Temple's bound for an excited level of HeH₂³⁺ as a bent triatomic

Nuclei 1–3, of charges 1, 2, 1, are fixed in the xy plane with R₁₂ = 3, R₂₃ = 3 and an angle of 45° at 2, which the x axis bisects. An electron in ℝ³, at distances r₁, r₂, r₃ from them, has H = −½Δ − 1/r₁ − 2/r₂ − 1/r₃ in atomic units. We enclose the lowest level E that transforms like y under C₂v, about the centroid, from a trial function's mean ⟨H⟩ and variance σ².

Bounds are rounded outwards (lower ones down, upper ones up), and gaps come from the printed numbers. Each basis's ⟨H⟩ and Eckart's numerator are rounded up, and ρ and Eckart's denominator down.

The point group C₂v makes the sites within {1,3} equivalent. The distances, which the sums use unrounded, are
site | to 1 | to 2 | to 3 | others' charge/distance, summed
1 | 0 | 3 | 2.30 | 1.10
2 | 3 | 0 | 3 | 0.667

All trial functions below have E's symmetry. If ρ is at most the next level of that symmetry, then ⟨(H−E)(H−ρ)⟩ ≥ 0, so E ≥ ⟨H⟩ − σ²/(ρ − ⟨H⟩) once ⟨H⟩ < ρ. Birman–Schwinger with N Sturmian shells on each of the 3 sites and a bounded tail certifies these floors under the first three such levels:
N | lowest | second | third | time
2 | −1.95 | −1.41 | −1.11 | 20 ms
4 | −1.43 | −1.07 | −0.716 | 20 ms
6 | −1.38 | −1.02 | −0.669 | 30 ms
8 | −1.37 | −1.000 | −0.662 | 70 ms
12 | −1.37 | −0.995 | −0.659 | 0.4 s
17 | −1.361 | −0.9936 | −0.6578 | 3.3 s
So take ρ = −0.994.

As a first trial function u, add up
5e^(−0.15rᵢ²) + 10e^(−0.8rᵢ²) + 5e^(−5rᵢ²) for i = 1, and its negative for i = 3.
With T = −½Δ and V = T − H, normalized u has ⟨T⟩ = 0.844, ⟨V⟩ = 2.139, ‖Tu‖² = 1.835, 2⟨Tu,Vu⟩ = 5.846 and ⟨V²⟩ = 6.020. So ⟨H⟩ is in [−1.295, −1.294] and σ² = ‖Hu‖² − ⟨H⟩² ≈ 1.835 − 5.846 + 6.020 − 1.675, from unrounded integrals, is at most 0.334, which gives E ≥ −1.295 − 0.334/0.3 ≥ −2.41.

Now give each site Gaussians with exponents 0.015×2.5ʲ, j = 0–32 for s, 0–16 for p, 0–7 for d and 2–5 for f, and keep their combinations of that symmetry; the interval integrals take 3.6 s. Temple uses the Ritz vector, and Lehmann's bound is Temple's maximized over the basis, which grows in j or in angular momentum, whichever gives the smaller σ². The split is the percentage of σ² within 0.1 of a site, from 0.1 to 1, and beyond 1 (uncertified).
basis | size | ⟨H⟩ | σ² ≤ | split | Temple | Lehmann | its gap/(−E)
s, j≤4 | 5 | −1.269 | 0.447 | 39/50/11 | −2.90 | −2.51 | 91%
s, j≤7 | 8 | −1.309 | 0.262 | 80/12/8 | −2.15 | −1.97 | 49%
s, j≤11 | 12 | −1.310 | 0.0704 | 64/8/28 | −1.54 | −1.53 | 16%
s, j≤16 | 17 | −1.3108 | 0.0300 | 15/18/67 | −1.406 | −1.405 | 6.9%
sp, j≤16 | 68 | −1.3557 | 0.0117 | 33/13/54 | −1.389 | −1.384 | 2.1%
spd, j≤16 | 100 | −1.35933 | 0.00443 | 84/4/12 | −1.3715 | −1.3646 | 0.39%
spd, j≤21 | 105 | −1.35933 | 0.00113 | 39/16/45 | −1.3625 | −1.3618 | 0.18%
spdf, j≤21 | 129 | −1.359451 | 0.000439 | 88/4/8 | −1.36066 | −1.36038 | 0.068%
spdf, j≤26 | 134 | −1.359451 | 9.62×10⁻⁵ | 44/17/39 | −1.35972 | −1.35967 | 0.016%
spdf, j≤32 | 140 | −1.359451 | 6.08×10⁻⁵ | 11/27/62 | −1.35962 | −1.35957 | 0.0088%
In the last row Temple's bound is 6.08×10⁻⁵/0.365 ≈ 0.00017 under ⟨H⟩, and beats the Sturmian floor −1.361.

Raising the top exponent from 3.4×10⁶ to 3.3×10⁸ divides σ² by 4.6 and lifts Temple's bound by 0.00094, while the unrounded ⟨H⟩ moves by less than 10⁻⁹. In the row spd, j≤16, Lehmann's vector cuts Temple's error, measured from −1.359451, 2.3-fold although only 47% of it is the wanted state; 53% is the last row's second Ritz state, at −0.993.

Leaving out some of the 140 functions moves the two unrounded bounds as follows:
left out | ⟨H⟩ rises by | Lehmann falls by
j>11 | 3.8×10⁻⁶ | 0.0036
exponents up to 0.0375 | 4.5×10⁻⁷ | 2.9×10⁻⁶
p | 0.0076 | 0.0096
d | 0.0020 | 0.0038
f | 0.00012 | 0.0012
those on {1,3} | 0.14 | 0.082
those on {2} | 0.0058 | 0.0044

The second level's floor from N = 2, −1.41, is under E itself and can't serve as ρ. With ρ = −1.07 from N = 4, Temple's last gap would be 0.00021 in place of 0.00017. Lehmann's method with two levels under ρ = −0.658 gives E ≥ −1.35951. Its floor for the second level of this symmetry, with the second Ritz value, puts that level in [−0.992857, −0.992763], which is [0.36659, 0.36675] above E. By Eckart's inequality, at most (⟨H⟩ − E)/(ρ − E) ≤ 5.9×10⁻⁵/0.365 ≤ 0.00017 of the last Ritz vector's squared norm lies outside the true state. Altogether −1.35951 ≤ E ≤ −1.359451.